Casimir inequalities for a spin-½ Heisenberg strip with four sites, one square and two pentagons per cell

Each cell n ∈ ℤ has spins aₙ, bₙ, cₙ and dₙ of length ½ (ħ = 1), and

H = Σₙ [aₙ·bₙ + aₙ·cₙ + cₙ·aₙ₊₁ + aₙ·dₙ + bₙ·aₙ₊₁ + dₙ·bₙ₊₁].

Bound the ground-state energy per cell, e, in exact rationals by adding angular momenta.

Bounds and percentage ranges are rounded outwards (lower ends down, upper ends up), but a fraction's decimal after ≈ is rounded to the nearest. The gap and percentages come from the printed bounds.

Averaged over n, let x = ⟨aₙ·bₙ⟩, y = ⟨aₙ·cₙ⟩, z = ⟨cₙ·aₙ₊₁⟩, u = ⟨aₙ·dₙ⟩, v = ⟨bₙ·aₙ₊₁⟩ and w = ⟨dₙ·bₙ₊₁⟩, so that e = x + y + z + u + v + w. A block here is two groups of spins, with one coupling inside each and one between them. The pairs in a group of total length A add up to [A(A + 1) − Σs(s + 1)]/2, and groups of lengths A ≥ B have a scalar product in [−B(A + 1), AB]. A block's lowest level is a linear inequality on the means, and a linear program combines these.

Single bonds give x ≥ −3/4, y ≥ −3/4, z ≥ −3/4, u ≥ −3/4, v ≥ −3/4 and w ≥ −3/4, so e ≥ −3/4 − 3/4 − 3/4 − 3/4 − 3/4 − 3/4 = −9/2 = −4.5.

Blocks of three spins:
- b₂·(d₁ + a₂) ≥ −½×(1 + 1), so x + w ≥ −1 (the last optimum had −3/2).
- a₂·(b₁ + c₂) ≥ −½×(1 + 1), so y + v ≥ −1 (was −3/2).
- a₂·(c₁ + d₂) ≥ −½×(1 + 1), so z + u ≥ −1 (was −3/2).
Then e = (x + w) + (y + v) + (z + u) ≥ −1 − 1 − 1 = −3. An optimal point is x = −1/2, y = −1/2, z = −1/2, u = −1/2, v = −1/2, w = −1/2.

Blocks of four spins:
- b₂·(d₁ + a₂ + a₃) ≥ −½×(3/2 + 1), so x + v + w ≥ −5/4 (was −3/2).
- a₂·(c₁ + c₂ + d₂) ≥ −½×(3/2 + 1), so y + z + u ≥ −5/4 (was −3/2).
Then e = (x + v + w) + (y + z + u) ≥ −5/4 − 5/4 = −5/2 = −2.5. An optimal point is x = −1/4, y = −1/4, z = −3/4, u = −1/4, v = −1/4, w = −3/4. Such blocks of five or six gain nothing in x, y, z, u, v and w alone.

Bring in the uncoupled p = ⟨aₙ·aₙ₊₁⟩ and q = ⟨aₙ·bₙ₊₁⟩, which must cancel in the end:
- a₂·(b₁ + c₁ + b₂ + c₂ + d₂) ≥ −½×(5/2 + 1), so x + y + z + u + v ≥ −7/4.
- With a₂ + b₂ of length 0 or 1, −2 a₁·(a₂ + b₂) + a₂·b₂ is at least 0 − 3/4 = −3/4 or −1 + 1/4 = −3/4, so x − 2p − 2q ≥ −3/4.
- a₂·(b₁ + c₁ + c₂ + d₂) ≥ −½×(2 + 1), so y + z + u + v ≥ −3/2.
- (a₁ + c₁ + a₂)² ≥ 3/4 (spin ½ or more) puts its three pairs' sum at or above (3/4 − 3×3/4)/2, so y + z + p ≥ −3/4.
- (a₁ + d₁ + b₂)² ≥ 3/4 (spin ½ or more) puts its three pairs' sum at or above (3/4 − 3×3/4)/2, so u + w + q ≥ −3/4.
Then e = (1/4)(x + y + z + u + v) + (1/2)(x + v + w) + (1/4)(x − 2p − 2q) + (1/4)(y + z + u + v) + (1/2)(y + z + p) + (1/2)(u + w + q) ≥ −7/16 − 5/8 − 3/16 − 3/8 − 3/8 − 3/8 = −19/8 = −2.375. An optimal point is x = −1/4, y = −1/4, z = −5/8, u = −1/4, v = −3/8, w = −5/8, p = 1/8, q = 1/8.

All two-group blocks of up to six among seven consecutive spins (ordered a₁, b₁, c₁, d₁, a₂, …), with 24 unknowns, give e ≥ −2.2207 from 23 inequalities, a separate certificate that is not printed. The uncoupled p and q were picked with hindsight, by trying subsets of the means in this program's certificate.

From above, take products of blocks in which two groups at full length are coupled to their least total spin. The projection theorem gives the moments, and a bond between blocks has their product. Periods of 1 and 2 cells were searched.
- Single spins, repeated every cell: point a₁, d₁ up and b₁, c₁ down. Then x = −1/4, y = −1/4, z = −1/4, u = 1/4, v = −1/4 and w = −1/4, so e ≤ −1.
- Pairs, repeated every cell: couple a₁ with c₁ to a singlet, so that ⟨a₁·c₁⟩ = −3/4; likewise d₁ with b₂. Then x = 0, y = −3/4, z = 0, u = 0, v = 0 and w = −3/4, so e ≤ −3/2 = −1.5.
- Up to five spins, repeated every two cells: couple d₁ + a₂ + a₃ (spin 3/2) with b₂ + c₂ (spin 1) to total spin ½, pointing up, so that, for example, ⟨d₁·b₂⟩ = −5/12, ⟨dᶻ₁⟩ = 5/18 and ⟨bᶻ₂⟩ = −1/6; couple d₂ with b₃ to a singlet, so that ⟨d₂·b₃⟩ = −3/4; point c₁ down. Then x = (0 − 5/12)/2 = −5/24, y = (−5/36 − 5/12)/2 = −5/18, z = (−5/36 − 5/12)/2 = −5/18, u = (25/324 + 0)/2 = 25/648, v = (0 − 5/12)/2 = −5/24 and w = (−5/12 − 3/4)/2 = −7/12, so e ≤ −983/648 ≈ −1.5170.

Numerically, locally translation-invariant density matrices on 11 spins certify e ≥ −1.961 (1 s for the best cluster tried), and a matrix-product state of bond dimension 32 certifies e ≤ −1.913 (1 s). The gap between the rational bounds −2.2207 (from all two-group blocks) and −983/648 is 0.704, about 37% of |e| ≈ 1.913. By the numerical bounds, the rational lower bound's own error is 36 to 44% of that gap.

The matrix-product state has x = −0.191, y = −0.480, z = −0.249, u = −0.147, v = −0.279, w = −0.568, p = 0.119 and q = 0.063 (uncertified). Its excess over −19/8 is the sum of each inequality's slack times its multiplier:

inequality | slack | multiplier | product
x + y + z + u + v ≥ −7/4 | 0.404 | 1/4 | 0.101
x + v + w ≥ −5/4 | 0.212 | 1/2 | 0.106
x − 2p − 2q ≥ −3/4 | 0.195 | 1/4 | 0.049
y + z + u + v ≥ −3/2 | 0.345 | 1/4 | 0.086
y + z + p ≥ −3/4 | 0.140 | 1/2 | 0.070
u + w + q ≥ −3/4 | 0.098 | 1/2 | 0.049

These products, from the rounded means, add up to 0.461.